Temple and Schur bounds for Cu₄ as a centred triangle

All 4 sites are Cu²⁺ (s = 1/2). H = Σ J Sᵢ·Sⱼ over 6 bonds (model values, cm⁻¹):
J = 45 on 3–4
J = 44 on 2–4
J = 40 on 2–3
J = −20 on 1–2, 1–3, 1–4
Bound E(S), the lowest energy of total spin S, and find the ground state's spin.

Bounds are rounded outwards (lower ones down, upper ones up), and the terms of Schur's sum are rounded up. Errors and differences come from the printed numbers.

With S(…) summing spins, H is H₀ = 40 S₂·S₃ + 44 S(2,3)·S₄ − 20 S₁·S(2,3,4) plus V = S₃·S₄. If S(2,3) and S(2,3,4) have spins a and b, H₀ has Kambe's levels ε = −2 a(a+1) + 32 b(b+1) − 10 S(S+1) − 39. Also S₃·S₄ ≥ −(1/2)×(1/2 + 1) = −0.75.

By Weyl, a sector's nth level is at least its nth ε − 0.75; ρ is this bound for n = 2. Its first Kambe state has ⟨H⟩ = η ≥ E, where each bond of V adds J × projection factors × the dot product of the groups it joins. V's squared elements w to other states follow from 6j symbols, and only nonzero ones are listed. Temple gives E ≥ η − Σw/(ρ − η) if η < ρ. The Schur complement gives E ≥ L if L < ρ and Σ w/(ε − 0.75 − L) ≤ η − L.

S = 1, 3 multiplets: (a, b) = (1, 1/2) at ε = −39, (0, 1/2) at −35, (1, 3/2) at 57.
  η = −39 + 1×(1/2)×(−1) = −39.5, and ρ = −35.75.
  To (0, 1/2) at −35: w = 3/16 = 0.1875
  Temple: E ≥ −39.5 − 0.1875/3.75 ≥ −39.5500.
  Schur: L = −39.5494 works, as 0.1875/3.7994 ≤ 0.04935 ≤ 0.0494.

S = 0, 2 multiplets: (a, b) = (1, 1/2) at ε = −19, (0, 1/2) at −15.
  η = −19 + 1×(1/2)×(−1) = −19.5, and ρ = −15.75.
  To (0, 1/2) at −15: w = 3/16 = 0.1875
  Temple: E ≥ −19.5 − 0.1875/3.75 ≥ −19.5500.
  Schur: L = −19.5494 works, as 0.1875/3.7994 ≤ 0.04935 ≤ 0.0494.

Diagonalization certifies −39.541288 ≤ E(1) ≤ −39.541287. Errors from that upper end, relative to η − E ≈ −39.5 + 39.541287 = 0.041287, with Schur and Ritz keeping the lowest Kambe states exactly:
  Weyl: ≥ −39.75 (506%)
  Temple: ≥ −39.5500 (21%)
  1 state: ≥ −39.5494 (20%), ≤ −39.5 (100%)
  2 states: ≥ −39.541288 (<0.01%), ≤ −39.541287 (<0.01%)
Second-order perturbation theory, −39.5 − 0.1875/4 ≈ −39.5469, is too low by 14% of η − E.

For other spins Weyl gives E(2) ≥ 16.25 from (1, 3/2). So S = 1 is lowest, by between −19.5494 + 39.541287 = 19.991887 and −19.5 + 39.541288 = 20.041288 cm⁻¹.